Sums of squares for a spin-½ chain with XZ, ZX, X and Z terms

Each site n ∈ ℤ has a spin ½, with Pauli matrices Xₙ, Yₙ, Zₙ, and

H = Σₙ [XₙZₙ₊₁ + ZₙXₙ₊₁ − Xₙ + Zₙ].

Bound the ground-state energy per site, e, by writing H as a constant plus squares.

Bounds are rounded outwards (lower ones down, upper ones up), but values after ≈ are rounded to the nearest. Gaps come from the printed numbers, unless stated otherwise.

Term by term, e ≥ −4. Anticommuting terms do better: (X₁Z₂ + Z₁)² = 2 and (Z₁X₂ − X₁)² = 2, so e ≥ −√2 − √2 ≥ −2.829.

A square A†A has a nonnegative mean, and a Pauli string's lies in [−1, 1]. Write ≃ for equality once summed over translates.
A = 4 − 9X₂ + 4iY₂ − 3Z₃ + iY₁Z₂ + 3iY₂X₃ has A†A = 132 − 72X₂ + 72Z₂ + 24X₃ − 24Z₃ − 18Y₁Y₂ + 54X₂Z₃ + 18Y₂Y₃ + 54Z₂X₃ ≃ 132 − 48X₁ + 48Z₁ + 54X₁Z₂ + 54Z₁X₂.
The summand of H is then ≃ (1/54) A†A − 22/9 − (1/9) X₁ + (1/9) Z₁, so e ≥ −22/9 − 1/9 − 1/9 = −8/3 ≈ −2.6667.

A better choice:
B = 6 − 3X₂ + 3Z₂ + 2X₁Z₂ + 2X₂Z₃ has B†B = 62 + 12X₁ − 36X₂ + 36Z₂ − 12Z₃ + 24X₁Z₂ + 24X₂Z₃ ≃ 62 − 24X₁ + 24Z₁ + 48X₁Z₂.
C = 6 − 3X₂ + 3Z₂ + 2Z₁X₂ + 2Z₂X₃ has C†C = 62 − 12Z₁ − 36X₂ + 36Z₂ + 12X₃ + 24Z₁X₂ + 24Z₂X₃ ≃ 62 − 24X₁ + 24Z₁ + 48Z₁X₂.
The summand of H is then ≃ (1/48) B†B + (1/48) C†C − 31/12, so e ≥ −31/12 ≈ −2.5833.

A better choice:
D = 12 − 5X₂ + 5Z₂ + 2X₁Z₂ + 2Z₁X₂ + 2X₂Z₃ + 2Z₂X₃ has D†D = 210 + 20X₁ − 20Z₁ − 120X₂ + 120Z₂ + 20X₃ − 20Z₃ + 48X₁Z₂ + 8Y₁Y₂ + 48Z₁X₂ + 48X₂Z₃ + 8Y₂Y₃ + 48Z₂X₃ + 8X₁X₃ + 8Z₁Z₃ ≃ 210 − 80X₁ + 80Z₁ + 96X₁Z₂ + 16Y₁Y₂ + 96Z₁X₂ + 8X₁X₃ + 8Z₁Z₃.
E = Y₁ − Y₃ − 2iX₁Z₂ + 2iZ₁X₂ − 2iX₂Z₃ + 2iZ₂X₃ has E†E = 18 − 4X₁X₂ − 8Y₁Y₂ − 4Z₁Z₂ − 4X₂X₃ − 8Y₂Y₃ − 4Z₂Z₃ − 8X₁X₃ − 2Y₁Y₃ − 8Z₁Z₃ ≃ 18 − 8X₁X₂ − 16Y₁Y₂ − 8Z₁Z₂ − 8X₁X₃ − 2Y₁Y₃ − 8Z₁Z₃.
F = Y₁ − 5iX₂ − 6Y₂ − 5iZ₂ − 4iX₃ − 3Y₃ − 3iZ₃ has F†F = 121 − 60X₂ + 60Z₂ − 18X₃ + 24Z₃ − 12Y₁Y₂ + 40X₂X₃ + 30X₂Z₃ + 36Y₂Y₃ + 40Z₂X₃ + 30Z₂Z₃ − 6Y₁Y₃ ≃ 121 − 78X₁ + 84Z₁ + 40X₁X₂ + 30X₁Z₂ + 24Y₁Y₂ + 40Z₁X₂ + 30Z₁Z₂ − 6Y₁Y₃.
G = Y₁ − 2Y₂ − iZ₂ + 4iX₃ + 5Y₃ + 3iZ₃ + 2iZ₄ has G†G = 60 − 4X₂ − 30X₃ + 40Z₃ − 4Y₁Y₂ − 20Y₂Y₃ − 8Z₂X₃ − 6Z₂Z₃ + 16X₃Z₄ + 12Z₃Z₄ + 10Y₁Y₃ − 4Z₂Z₄ ≃ 60 − 34X₁ + 40Z₁ + 16X₁Z₂ − 24Y₁Y₂ − 8Z₁X₂ + 6Z₁Z₂ + 10Y₁Y₃ − 4Z₁Z₃.
The summand of H is then ≃ 0.00947 D†D + 0.0082 E†E + 0.0017 F†F + 0.0025 G†G − 2.492 − 0.0248 X₁ − 0.0004 Z₁ − 0.0024 X₁X₂ − 0.00012 X₁Z₂ − 0.00112 Y₁Y₂ + 0.04288 Z₁X₂ − 0.0004 Z₁Z₂ − 0.01016 X₁X₃ + 0.0016 Y₁Y₃ − 0.00016 Z₁Z₃, so e ≥ −2.57604, after subtracting the sizes of the leftover strings.

Matrix-product states of bond dimension χ give e ≤ −2.51804 (χ = 2) and −2.518174 (χ = 4 to 32). From its unrounded means, the best has ⟨D†D⟩ = 0.79, ⟨E†E⟩ = 1.15, ⟨F†F⟩ = 1.55 and ⟨G†G⟩ = 0.80. With their weights these contribute 0.0075 + 0.0094 + 0.0026 + 0.0020 = 0.0215 to its excess of about 0.0579 over −2.57604, and the leftover strings the rest. The best product state found has −2.414214, which puts the correlation energy at about 0.103960. Gaps to −2.518174 below are fractions of that.

A semidefinite program finds the best squares built from all strings, of limited length, in a window of sites, with leftover terms of H bounded by their size:

most factors | most sites spanned | window | strings | e ≥ | gap | time
1 | 1 | 4 | 13 | −2.633 | 110% | 0.02 s
1 | 1 | 12 | 37 | −2.613 | 91% | 0.03 s
2 | 2 | 4 | 40 | −2.5231 | 4.7% | 0.03 s
2 | 2 | 10 | 112 | −2.518217 | 0.041% | 0.4 s
2 | 3 | 6 | 100 | −2.51849 | 0.30% | 0.3 s
3 | 3 | 4 | 112 | −2.5231 | 4.7% | 0.2 s
3 | 3 | 6 | 208 | −2.51849 | 0.30% | 3 s
2 | 3 | 10 | 184 | −2.518184 | 0.0096% | 4 s

So −2.518184 ≤ e ≤ −2.518174. The lower bound comes from the row (2, 3, 10), by a separate certificate that is not printed. The row (2, 2, 10) falls from −2.518217 to −2.5193 when the squares may not use Yₙ anywhere, −2.51840 without ZₙZₙ₊₁, −2.51840 without XₙXₙ₊₁, −2.51836 without Zₙ, −2.51836 without Xₙ, −2.518245 without XₙZₙ₊₁ and −2.518245 without ZₙXₙ₊₁. Dropping the identity alone widens its unrounded gap by under 16%. Other strings, which it uses no more than these, were not tested.

uncertified mean | best row's optimum | trial state
XₙZₙ₊₁ | −0.583 | −0.583
ZₙXₙ₊₁ | −0.583 | −0.583
Xₙ | 0.676 | 0.676
Zₙ | −0.676 | −0.676
XₙXₙ₊₁ | 0.374 | 0.374
YₙYₙ₊₁ | 0.196 | 0.196
ZₙZₙ₊₁ | 0.374 | 0.374
XₙXₙ₊₂ | 0.484 | 0.484
YₙYₙ₊₂ | −0.008 | −0.008